Eight neutrons in the 0i13/2 shell with J = 0 and J = 2 pairing: bounds on the lowest I = 0 level

Eight neutrons occupy one j = 13/2 orbit, a finite basis of 14 states, as in the simplest model of ¹⁹⁰Pb on a ¹⁸²Pb core. In MeV,
H = −n₀ − 0.25 n₂,
where n_J counts the pairs of angular momentum J = 0, 2, …, 12. Bound E, the lowest of the four levels with total spin I = 0.

Bounds are rounded outwards (lower ones down, upper ones up), and the certificate's collected terms down. Gaps and percentages come from the printed numbers.

⟨H⟩ depends only on the mean n_J ≥ 0, so minimizing it under any conditions that every state obeys bounds E from below. There are 8·7/2 = 28 pairs, so E ≥ 28·(−1) = −28. Written as a sum over pairs, I² fixes X = 6 n₂ + 20 n₄ + 42 n₆ + 72 n₈ + 110 n₁₀ + 156 n₁₂ at I(I + 1) + 8·6·j(j + 1) = 2340. These sum rules give −13.000, at n₀ = 13 and n₁₂ = 15.

The square of the rank-k multipole operator (k = 2, …, 13) can't be negative. Recoupled into pairs, it is G_k = 8 + 2 Σ R_k(J) n_J ≥ 0, with R_k(J) = −14{13/2 13/2 J; 13/2 13/2 k} (a 6j symbol). The six holes form pairs too. In a channel of w = 2J + 1 states, reordering the operators counts h_J = n_J + w(1 − 2·8/14) ≥ 0 of them, so n₀ ≥ 1/7, n₂ ≥ 5/7, n₄ ≥ 9/7, n₆ ≥ 13/7, n₈ ≥ 17/7, n₁₀ ≥ 3 and n₁₂ ≥ 25/7. With v particles unpaired (the seniority), the quasi-spin Casimir gives n₀ = (8 − v)(8 − v)/28. The levels divide into 1 with v = 0, 1 with v = 4 and 2 with v = 6, so n₀ ≤ 16/7.

Of these 20 inequalities the minimum violates twelve. Each step imposes the violated one that raises the bound most. Only the closest runners-up are named, and bounds come from the unrounded minima.
1. G₁₃ ≈ 8 − 2 n₀ − 1.3 n₂ − 0.4673 n₄ − 0.0885 n₆ − 0.008 n₈ − 0.0003 n₁₀ − 3×10⁻⁶ n₁₂ is −18.0 there. Imposing G₁₃ ≥ 0 gives E ≥ −3.966, at n₀ ≈ 3.97, n₈ ≈ 7.99 and n₁₀ ≈ 16.04. In its place, n₀ ≤ 16/7 would give −5.072, G₃ (which was −29) would give −5.614 and G₇ (which was −21) would give −6.787.
2. Imposing n₀ ≤ 16/7 gives E ≥ −2.936, at n₀ = 16/7, n₂ ≈ 2.60, n₈ ≈ 5.75 and n₁₀ ≈ 17.37. In its place, G₁₁ (which was −3.2) would give −3.394, n₄ ≥ 9/7 would give −3.674 and n₂ ≥ 5/7 would give −3.683.
3. Imposing n₄ ≥ 9/7 gives E ≥ −2.823, at n₀ = 16/7, n₂ ≈ 2.15, n₄ = 9/7, n₈ ≈ 3.94 and n₁₀ ≈ 18.34. In its place, G₉ (which was −4.3) would give −2.890.
4. G₉ = 8 − (193154 n₀ − 96577 n₂ + 74727 n₄ − 68471 n₆ + 59179 n₈ + 38051 n₁₀ + 2171 n₁₂)/96577 is −5.06 there. Imposing G₉ ≥ 0 gives E ≥ −2.768, at n₀ = 16/7, n₂ ≈ 1.93, n₄ = 9/7, n₆ ≈ 3.57, n₁₀ ≈ 17.40 and n₁₂ ≈ 1.53. In its place, n₆ ≥ 13/7 would give −2.796.
5. G₃ = 8 − (48620 n₀ + 31603 n₂ + 2105 n₄ − 19994 n₆ − 16654 n₈ + 10725 n₁₀ + 17303 n₁₂)/24310 is −5.02 there. Imposing G₃ ≥ 0 gives E ≥ −2.765, at n₀ = 16/7, n₂ = 67/35, n₄ = 9/7, n₆ ≈ 3.28, n₈ ≈ 5.82, n₁₀ = 717/95 and n₁₂ ≈ 5.87. In its place, G₇ (which was −10) would give −2.765.
Now all 20 hold. For a certificate, subtract the conditions with rounded multipliers, collect terms, and give all 28 pairs the lowest coefficient:
H ≥ H − 0.2103 G₁₃ − 0.5704 (16/7 − n₀) − 0.09444 h₄ − 0.01081 G₉ − 0.0006956 G₃ + 0.00008456 (X − 2340)
≥ −3.15467 + 0.01401 n₀ + 0.01399 n₂ + 0.01395 n₄ + 0.01393 n₆ + 0.01392 n₈ + 0.01392 n₁₀ + 0.01393 n₁₂
≥ −3.15467 + 28·0.01392 ≥ −2.765.
Leaving out one group at a time, the linear program falls to −3.858 without the odd-rank G_k and to −2.886 without the hole pairs, and can spare seniority or the even-rank G_k.

Trial states in this sector bound E from above. The one of seniority 0, with n_J ≈ 2.29, 1.43, 2.57, 3.71, 4.86, 6.00, 7.14, gives E ≤ −2.642. One of greatest G₂, with n_J ≈ 1.72, 1.19, 4.15, 3.99, 4.09, 4.78, 8.09, gives E ≤ −2.016. The best I = 0 vector in 151 determinants (10 ms), with n_J ≈ 2.27, 1.51, 2.36, 3.64, 5.02, 6.27, 6.92, gives E ≤ −2.6531. The best vector's excess of 0.1119 MeV over −2.765 comes from the certificate's terms (multiplier times value in the unrounded state), led by 0.09444·1.08 for h₄ (91%), 0.5704·0.0113 for (16/7 − n₀) (6%) and 0.2103·0.0141 for G₁₃ (3%).

For O of the form a†a†a† (T1) or a†a†a (T2), the three-body terms of O†O + OO† ≥ 0 cancel, which leaves 34 matrix conditions on the n_J, of size ≤ 7. Step 5 violates 17, above all T2 at rank 7/2. That one implies −93 n₀ − 36 n₂ + 164 n₄ + 25 n₆ − 34 n₈ + 51 n₁₀ − 45 n₁₂ ≥ 0, where step 5 has −66, and this cut alone gives −2.706. With all 34, a minimum (uncertified) has n_J ≈ 2.27, 1.53, 2.33, 3.62, 5.05, 6.31, 6.89.
conditions | E ≥ | gap | time
sum rules | −13.000 | 528% | <1 ms
linear program | −2.765 | 5.7% | 2 ms
+ T1 | −2.743 | 4.6% | 20 ms
+ T2 | −2.6546 | 0.076% | 70 ms
Gaps to the upper bound are shares of the 1.9608 MeV of binding below −0.6923, the mean energy of all states. So −2.6546 ≤ E ≤ −2.6531 MeV, with the lower bound from the T2 row, whose own certificate isn't printed.

Nearby spins have these numbers of levels, two lower bounds and upper bound.
I | levels | linear program | + T1, T2 | E ≤
0 | 4 | −2.77 | −2.66 | −2.65
1 | 1 | −1.39 | −1.11 | −0.47
2 | 7 | −2.14 | −1.96 | −1.85
3 | 5 | −1.67 | −1.42 | −1.10
4 | 11 | −2.12 | −1.95 | −1.71
5 | 7 | −1.64 | −1.40 | −1.10
6 | 13 | −2.09 | −1.92 | −1.66
7 | 9 | −1.61 | −1.38 | −1.08
The ground state lies at or below −2.65. Run on all 24 possible spins, listed or not, the linear program proves that it has I = 0, the least bound among the rest being −2.14 at I = 2.